Cutting an eight-site piece of the triangular lattice into fragments: lower bounds in the Hubbard model

The sites, with one orbital each, lie on a triangular grid:

 1   2       3   4
   5   6   7   8

The 11 nearest-neighbour bonds are 1–2, 3–4, 5–6–7–8, 1–5, 2–5, 2–6, 3–7, 3–8 and 4–8. The Hamiltonian is H = −t Σ hᵢⱼ + U Σ nᵢ↑nᵢ↓, where hᵢⱼ = Σσ (c†ᵢσ cⱼσ + h.c.) hops along a bond. Here t = 1 and U = 2, so energies are in units of t.

We bound E₀, the lowest energy of this finite lattice model with eight electrons, using interacting pieces of at most six sites.

Bounds are rounded outwards (lower ones down, upper ones up), unless marked “about”. Gaps and percentages come from the printed numbers.

From above, the best determinant found, which breaks spin symmetry with |n↑ − n↓| up to 0.61, gives −6.440 and a Lanczos vector of spin 0 over 4900 determinants gives E₀ ≤ −6.783, with a hopping energy of −10.0. For a lower bound, put xᵢ = nᵢ − 1 and qᵢ = xᵢ²/2. Since Σxᵢ = 0, the on-site terms equal 2Σqᵢ, and any multiple μΣxᵢ can be subtracted. If H is cut into pieces, E₀ is at least the sum of their lowest eigenvalues, each taken over all electron numbers N and spins S (Anderson's bound).

Start with the stars (a site and its neighbours). A piece that lies inside a larger one is dropped. Each term is shared equally among those of the four pieces that contain it. Here μ = 0.6. Like pieces share a row.

piece | how many | N, S | energy ≥
−(h₁₂ + h₁₅) − 0.5(h₂₅ + h₂₆ + h₅₆) + 2q₁ + q₂ + q₅ + (2/3)q₆ − 0.6x₁ − 0.3(x₂ + x₅) − 0.2x₆ | 2 | 5, 1/2 | −2.441
−0.5(h₂₅ + h₂₆ + h₅₆ + h₆₇) + q₂ + q₅ + (2/3)(q₆ + q₇) − 0.3(x₂ + x₅) − 0.2(x₆ + x₇) | 2 | 4, 0 | −1.695

So E₀ ≥ −2×2.441 − 2×1.695 = −8.272. The pieces' ground states disagree: ⟨h₂₅⟩ is 0.18 in {1, 2, 5, 6} but 1.63 in {2, 5, 6, 7} (the symmetry-averaged trial state has 1.44), and ⟨q₆⟩ is 0.202 in {2, 5, 6, 7} but 0.326 in {1, 2, 5, 6} (the trial state has 0.200). Moving a little of a term to the piece where it contributes the higher energy raises the sum.

The next table tunes the shares, then adds a free-electron piece that spans the whole graph (its minimum is −Σ|one-electron levels|), and then lets overlapping pieces trade terms Sᵢ·Sⱼ, xᵢxⱼ and longer hops that cancel in the sum. Each entry has its own tuned μ. A linking piece is a bond that those rings miss, with its neighbours if that makes at most six.

pieces | how many | sites in each | equal | tuned | free piece | trades | gap/hopping energy | seconds
bonds | 11 | 2 | −18.365 | −18.361 | −9.380 | −9.380 | 26% | 0.2
stars | 4 | 4 | −8.270 | −7.638 | −7.487 | −7.207 | 4.2% | 0.3
connected triples | 12 | 3 | −11.357 | −9.489 | −8.163 | −8.146 | 14% | 0.4
connected sets of four | 12 | 4 | −11.552 | −7.638 | −7.487 | −7.183 | 4.0% | 0.8
fused triangles (joined in pairs where they share a bond) with linking pieces | 3 | 4–6 | −8.074 | −7.331 | −7.322 | −7.177 | 3.9% | 3.2
bonds with all their neighbours | 3 | 5–6 | −7.825 | −6.963 | −6.963 | −6.953 | 1.7% | 7.3

For the bonds with all their neighbours, the three steps remove 83%, 0% and 1% of the equal shares' gap. Without the free piece, the tuned bonds do worse than simply dropping U, which gives about −10.69.

Here is a whole certificate on the bonds with all their neighbours, with the shares from the column “tuned” rounded. Here μ = 0.69. One piece is left with no terms. Copies are images under the symmetries of H. A piece's slack is its mean in the symmetry-averaged trial state less its bound.

piece | copies | N, S | energy ≥ | slack
−(h₁₂ + h₁₅ + h₂₅ + h₂₆ + h₅₆) − 0.5h₆₇ + 2(q₁ + q₂ + q₅) + 1.88q₆ + 0.12q₇ − 0.69(x₁ + x₂ + x₅) − 0.55x₆ − 0.14x₇ | 2 | 5, 1/2 | −3.482 | 0.090

So E₀ ≥ −2×3.482 = −6.964. The best entry in the table of all the cuts gives −6.953 ≤ E₀ ≤ −6.783.